Anderson's cluster bound for the transverse-field Ising model on the infinite face-centred cubic lattice

Each site is bonded to its twelve nearest neighbours. With Pauli matrices, H = Σ J ZᵢZⱼ − Σ h Xᵢ. Enclose the ground-state energy per site, e₀, for
  (a) J = −1; h = 15
  (b) J = −1; h = 9
  (c) J = −1; h = 18
  (d) J = −1; h = 3

Bounds are rounded outwards (lower ones down, upper ones up). Percentages come from the rounded numbers as printed.

(a) The lattice contains an octahedron, with bonds 1–2, 1–3, 1–4, 1–5, 2–3, 2–5, 2–6, 3–4, 3–6, 4–5, 4–6, 5–6. Let K be the same model on this cluster, with J = −1; h = 5. Its couplings total ΣJ = −12, Σh = 30, which is what H has for 2 sites, counting half of each bond at a site. The lattice's symmetries reach every site and every bond, so all copies of K add up to a multiple of H. Hence e₀ is at least K's lowest level divided by that number of sites.

No off-diagonal element is positive, so by Perron–Frobenius some ground state is nonnegative and has every symmetry. Up to the site permutations (1 2 3 6 4 5), (1 6) and (1 2 6 4), and flipping all spins, the amplitudes (with their weights) are ψ₁ on ↑↑↑↑↑↑ (2), ψ₂ on ↓↑↑↑↑↑ (12), ψ₃ on ↓↓↑↑↑↑ (24), ψ₄ on ↓↑↑↑↑↓ (6), ψ₅ on ↓↓↓↑↑↑ (8), ψ₆ on ↓↓↑↓↑↑ (12). The weight w counts the configurations that share an amplitude. K is symmetric for the squared norm Σ wψ², and ⟨K⟩ = Σ wψ(Kψ)/Σ wψ². On the amplitudes, K acts as
  (Kψ)₁ = −12ψ₁ − 30ψ₂
  (Kψ)₂ = −5ψ₁ − 4ψ₂ − 20ψ₃ − 5ψ₄
  (Kψ)₃ = −10ψ₂ − 10ψ₅ − 10ψ₆
  (Kψ)₄ = −10ψ₂ + 4ψ₄ − 20ψ₆
  (Kψ)₅ = −30ψ₃
  (Kψ)₆ = −20ψ₃ − 10ψ₄ + 4ψ₆
For any positive ψ, the lowest level is a weighted average of the entry-by-entry ratios Kψ/ψ, as the overlap of ψ with that nonnegative ground state shows. So the least ratio is a lower bound (Barta). ψ = (79, 49, 38, 32, 37, 31) gives Kψ = (−2418, −1511, −1170, −982, −1140, −956), so e₀ ≥ (−956/31)/2 = −478/31 ≥ −15.4194.

For an upper bound, give every site the unnormalized amplitudes (1, 1) on ↑, ↓, with ⟨Z⟩ = 0 and ⟨X⟩ = 1. With 6 bonds per site, e₀ ≤ −15.

Hence −15.4194 ≤ e₀ ≤ −15, a gap of 2.8% of the trial energy's depth below the spectrum's mean (at 0).

(b) The lattice contains an octahedron, with bonds 1–2, 1–3, 1–4, 1–5, 2–3, 2–5, 2–6, 3–4, 3–6, 4–5, 4–6, 5–6. Let K be the same model on this cluster, with J = −1; h = 3. Its couplings total ΣJ = −12, Σh = 18, which is what H has for 2 sites.

Now
  (Kψ)₁ = −12ψ₁ − 18ψ₂
  (Kψ)₂ = −3ψ₁ − 4ψ₂ − 12ψ₃ − 3ψ₄
  (Kψ)₃ = −6ψ₂ − 6ψ₅ − 6ψ₆
  (Kψ)₄ = −6ψ₂ + 4ψ₄ − 12ψ₆
  (Kψ)₅ = −18ψ₃
  (Kψ)₆ = −12ψ₃ − 6ψ₄ + 4ψ₆
ψ = (93, 40, 24, 19, 22, 17) gives Kψ = (−1836, −784, −474, −368, −432, −334), so e₀ ≥ (−79/4)/2 = −79/8 = −9.875.

For an upper bound, give every site the unnormalized amplitudes (9, 4) on ↑, ↓, with ⟨Z⟩ = 65/97 and ⟨X⟩ = 72/97. With 6 bonds per site, e₀ ≤ −6·(65/97)·(65/97) − 9·(72/97) ≤ −9.3746.

Hence −9.875 ≤ e₀ ≤ −9.3746, a gap of 5.3% of the trial energy's depth below the spectrum's mean (at 0).

(c) The lattice contains a tetrahedron, with bonds 1–2, 1–3, 1–4, 2–3, 2–4, 3–4. Let K be the same model on this cluster, with J = −2; h = 9. Its couplings total ΣJ = −12, Σh = 36, which is what H has for 2 sites.

Up to the site permutations (1 2 3 4) and (1 2), and flipping all spins, the amplitudes (with their weights) are ψ₁ on ↑↑↑↑ (2), ψ₂ on ↓↑↑↑ (8), ψ₃ on ↓↓↑↑ (6). Now
  (Kψ)₁ = −12ψ₁ − 36ψ₂
  (Kψ)₂ = −9ψ₁ − 27ψ₃
  (Kψ)₃ = −36ψ₂ + 4ψ₃
ψ = (61, 42, 37) gives Kψ = (−2244, −1548, −1364), so e₀ ≥ (−1364/37)/2 = −682/37 ≥ −18.4325.

For an upper bound, give every site the unnormalized amplitudes (1, 1) on ↑, ↓, with ⟨Z⟩ = 0 and ⟨X⟩ = 1. With 6 bonds per site, e₀ ≤ −18.

Hence −18.4325 ≤ e₀ ≤ −18, a gap of 2.4% of the trial energy's depth below the spectrum's mean (at 0).

(d) The lattice contains a tetrahedron, with bonds 1–2, 1–3, 1–4, 2–3, 2–4, 3–4. Let K be the same model on this cluster, with J = −4; h = 3. Its couplings total ΣJ = −24, Σh = 12, which is what H has for 4 sites.

Now
  (Kψ)₁ = −24ψ₁ − 12ψ₂
  (Kψ)₂ = −3ψ₁ − 9ψ₃
  (Kψ)₃ = −12ψ₂ + 8ψ₃
ψ = (96, 13, 5) gives Kψ = (−2460, −333, −116), so e₀ ≥ (−205/8)/4 = −205/32 ≥ −6.4063.

For an upper bound, give every site the unnormalized amplitudes (8, 1) on ↑, ↓, with ⟨Z⟩ = 63/65 and ⟨X⟩ = 16/65. With 6 bonds per site, e₀ ≤ −6·(63/65)·(63/65) − 3·(16/65) ≤ −6.3749.

Hence −6.4063 ≤ e₀ ≤ −6.3749, a gap of 0.49% of the trial energy's depth below the spectrum's mean (at 0).